6 repelling beads joined by 8 springs

Classical beads a to f move in three dimensions. Each of the springs ab, ad, bc, bd, be, cd, cf, de has the energy r²/2, and each of the 15 pairs of beads adds 1/r, r being their distance. Springs can cross. Enclose the lowest energy E₀.

Bounds are rounded outwards (lower ones down, upper ones up), the best c down, and energies in other dimensions up. Gaps come from the printed bounds.

For any w > 0, 1/r ≥ m(w) − wr²/2 with m = (3/2)w^(1/3), and equality at w = 1/r³. Giving each pair a weight w leaves Σ m(w) plus a quadratic form in the positions, with the matrix Ω = L − L(w), where L is the springs' graph Laplacian and L(w) that of the weights. So Ω ⪰ 0 proves E₀ ≥ Σ m(w).

Equal weights. The degrees are 2, 4, 3, 4, 2, 1, and det(λ − L) = λ(λ − 2)(λ − 3)(λ − 5)(λ² − 6λ + 4). Its lowest nonzero root, 0.7639, must cover the eigenvalue 6w of L(w), so w = 0.1273 (rounded down) and E₀ ≥ 11.31.

Paths. There are 8, 5, 2 pairs at graph distances D = 1, 2, 3. Try w = c/D³. By Cauchy–Schwarz a pair's r² is at most D times the sum of r² along a shortest path, so it loads each spring there by c/D², shared equally among such paths. The loads, divided by c, are
cf: 1 + 2/4 + 2/9 = 1.7222
bc cd: 1 + 2/4 + 1/9 = 1.6111
ab ad be de: 1 + 1/4 + (1/2)/9 = 1.3056
bd: 1
Loads up to 1 keep Ω ⪰ 0, so c ≈ 0.581. The unrounded c gives m ≈ 1.2514, 0.6257, 0.4171 and E₀ ≥ 13.97. Testing Ω directly allows c = 0.6415, for 14.44.

Free weights. E is convex in the Gram matrix of the beads, so its minimum in 5 dimensions is easy to find, and its unrounded distances give the best w, here rounded down.
pairs | D | r | w | m
ab ad be de | 1 | 1.122 | 0.707 | 1.33628
bc cd | 1 | 1.222 | 0.548 | 1.22749
bd | 1 | 0.877 | 1.48 | 1.70941
cf | 1 | 1.219 | 0.552 | 1.23047
ac ce | 2 | 1.926 | 0.139 | 0.77702
ae | 2 | 1.697 | 0.204 | 0.88301
bf df | 2 | 2.400 | 0.0723 | 0.62489
af ef | 3 | 3.068 | 0.0346 | 0.48878
Ω has the diagonal 0.208, 0.486, 1.074, 0.486, 0.208, 0.234, and exact elimination finds only the positive pivots 0.208, 0.07, 0.09, 0.007, 0.001. So E₀ ≥ 15.4043. Weights of 14 digits (<0.01 s) give 15.413646, and with the best of 150 descents in 3D,
15.413646 ≤ E₀ ≤ 15.413647.

Relative to the upper bound, the gap is 27% with equal weights, 9.4% with paths, 6.3% with the best c and under 0.0001% with free weights. The relaxed optimum spans 3 dimensions (numerically), with Σx² = 6.66, 1.44, 0.385 along its principal axes. The best energies found in 1D (17.7071) and in 2D (15.7541) obey the same bound.